A sum of squares for the transverse-field Ising model on a triangle with a tail

Each site has a spin ½ with Pauli matrices X, Y, Z, and a string is a product of these. Enclose the lowest eigenvalue E₀ of
  (a) H = 4Z₁Z₂ + 4Z₁Z₃ + 4Z₂Z₃ + 4Z₃Z₄ − 3X₁ − 5X₂ − 5X₃ − 5X₄
  (b) H = Z₁Z₂ + Z₁Z₃ + Z₂Z₃ + Z₃Z₄ − 3X₁ − 3X₂ − 3X₃ − X₄

Bounds are rounded outwards (lower ones down, upper ones up). Unless stated otherwise, percentages come from the rounded numbers as printed.

(a) Giving each term its own lowest eigenvalue, E₀ ≥ −34. The aim is to write the energy as a constant plus squares A†A, whose means cannot be negative. In A†A, two strings with real coefficients leave a cross term only if they commute, and a relative factor i reverses that. Take
  A₁ = 10 − 10X₂ + 3iZ₁Y₂ + 2iY₂Z₃
    A₁†A₁ = 213 − 200X₂ + 60Z₁Z₂ + 40Z₂Z₃ + 12Z₁Z₃
  A₂ = 7 + Z₁Z₂ + 3Z₁Z₃ + Z₂Z₃ − 6X₃ + 2iZ₂Y₃ + 2iZ₃Y₄
    A₂†A₂ = 104 + 20Z₁Z₂ + 44Z₁Z₃ + 44Z₂Z₃ − 80X₃ − 24Y₃Y₄
  A₃ = 2 + Z₁Z₂ + Z₁Z₃ − 2X₁
    A₃² = 10 + 4Z₁Z₂ + 4Z₁Z₃ − 8X₁ + 2Z₂Z₃
  A₄ = 5Z₃ + 8Z₄ − 2iY₃ − 6iY₄
    A₄†A₄ = 129 + 80Z₃Z₄ − 20X₃ − 96X₄ + 24Y₃Y₄
Let W = A₁†A₁ + 2A₂†A₂ + 15A₃² + 2A₄†A₄, and compare it with the energy term by term:
operator | coefficient in W | in 40H
Z₁Z₂ | 60 + 2·20 + 15·4 = 160 | 160
Z₁Z₃ | 12 + 2·44 + 15·4 = 160 | 160
Z₂Z₃ | 40 + 2·44 + 15·2 = 158 | 160
Z₃Z₄ | 2·80 = 160 | 160
X₁ | 15·(−8) = −120 | −120
X₂ | −200 | −200
X₃ | 2·(−80) + 2·(−20) = −200 | −200
X₄ | 2·(−96) = −192 | −200
Y₃Y₄ | 2·(−24) + 2·24 = 0 | 0
1 | 213 + 2·104 + 15·10 + 2·129 = 829 | 0
So 40H = W − 829 + 2Z₂Z₃ − 8X₄. As ⟨W⟩ ≥ 0 and no string's mean exceeds 1 in size, E₀ ≥ (−829 − 2 − 8)/40 = −20.975.

For an upper bound, start from the state with X₁ = X₂ = X₃ = X₄ = 1. With c = cos θ and s = sin θ, U = exp(iθG/2) has U†PU = cP + i·sPG if P anticommutes with G. Apply U in turn for
  G = Z₁Y₃, c₁ = 15/17, s₁ = −8/17
  G = Z₃Y₄, c₂ = 12/13, s₂ = −5/13
  G = Y₁Z₂, c₃ = 12/13, s₃ = −5/13
Only products of the fixed strings have nonzero means in the starting state, so ⟨Z₁Z₂⟩ = c₁s₃ = −75/221, ⟨Z₁Z₃⟩ = s₁c₃ = −96/221, ⟨Z₂Z₃⟩ = 0, ⟨Z₃Z₄⟩ = s₂ = −5/13, ⟨X₁⟩ = c₁c₃ = 180/221, ⟨X₂⟩ = c₃ = 12/13, ⟨X₃⟩ = c₁c₂ = 180/221, ⟨X₄⟩ = c₂ = 12/13. This gives ⟨H⟩ = 4·(−75/221) + 4·(−96/221) + 4·(−5/13) − 3·(180/221) − 5·(12/13) − 5·(180/221) − 5·(12/13) = −4504/221 ≤ −20.3800.

Hence −20.975 ≤ E₀ ≤ −20.3800, a gap of 2.9% of the trial energy's depth below the spectrum's mean (at 0). Numerically (uncertified) E₀ ≈ −20.6087, so the lower bound has 62% of the slack. Of the unrounded lower bound's slack in the ground state, in shares rounded to add up, the squares in turn hold 17%, 28%, 31%, 8%, and the leftover terms 16%.

(b) Term by term, E₀ ≥ −14. H is unchanged by the site permutation (1 2). Average the ground state over the group that this generates, and write ≃ between operators that then have equal means. Then H ≃ Z₁Z₂ + 2Z₁Z₃ + Z₃Z₄ − 6X₁ − 3X₃ − X₄. Take
  A₁ = 1 + 8Z₁Z₃ + 2Z₂Z₃ − 8iY₁Z₃ − iY₃Z₄
    A₁†A₁ = 134 + 16Z₁Z₃ + 4Z₂Z₃ + 32Z₁Z₂ − 128X₁ − 16Z₁X₃Z₄ − 4Z₂X₃Z₄ ≃ 134 + 20Z₁Z₃ + 32Z₁Z₂ − 128X₁ − 20Z₁X₃Z₄
  A₂ = 4 + Z₃Z₄ − 3X₃ − X₄ + iZ₁Y₃ + iZ₂Y₃
    A₂†A₂ = 29 + 8Z₃Z₄ − 24X₃ − 8X₄ + 2Z₁X₃Z₄ + 2Z₂X₃Z₄ + 6X₃X₄ + 6Z₁Z₃ + 6Z₂Z₃ + 2Z₁Z₂ ≃ 29 + 8Z₃Z₄ − 24X₃ − 8X₄ + 4Z₁X₃Z₄ + 6X₃X₄ + 12Z₁Z₃ + 2Z₁Z₂
Let W = A₁†A₁ + 5A₂†A₂:
operator | in W | in 40H
Z₁Z₂ | 32 + 5·2 = 42 | 40
Z₁Z₃ | 20 + 5·12 = 80 | 80
Z₃Z₄ | 5·8 = 40 | 40
X₁ | −128 | −240
X₃ | 5·(−24) = −120 | −120
X₄ | 5·(−8) = −40 | −40
Z₁X₃Z₄ | −20 + 5·4 = 0 | 0
X₃X₄ | 5·6 = 30 | 0
1 | 134 + 5·29 = 279 | 0
So 40H ≃ W − 279 − 2Z₁Z₂ − 112X₁ − 30X₃X₄. Thus E₀ ≥ (−279 − 2 − 112 − 30)/40 = −10.575.

For an upper bound, take these blocks side by side (unnormalized, with Z = 1 on ↑):
  5|↑↑⟩ + 6|↑↓⟩ + 6|↓↑⟩ + 5|↓↓⟩ on sites 1 and 2, with ⟨X₁⟩ = ⟨X₂⟩ = 60/61, ⟨Z₁⟩ = ⟨Z₂⟩ = 0, ⟨Z₁Z₂⟩ = −11/61
  3|↑↑⟩ + 4|↑↓⟩ + 4|↓↑⟩ + 3|↓↓⟩ on sites 3 and 4, with ⟨X₃⟩ = ⟨X₄⟩ = 24/25, ⟨Z₃⟩ = 0, ⟨Z₃Z₄⟩ = −7/25
A term's mean is the product of its parts' means in the blocks. This gives ⟨H⟩ = −11/61 − 7/25 − 3·(60/61) − 3·(60/61) − 3·(24/25) − 24/25 ≤ −10.2019.

Hence −10.575 ≤ E₀ ≤ −10.2019, a gap of 3.7% of the trial energy's depth below the spectrum's mean (at 0). Numerically E₀ ≈ −10.3383, so the lower bound has 63% of the slack. The squares hold 15%, 30%, and the leftover terms 55%.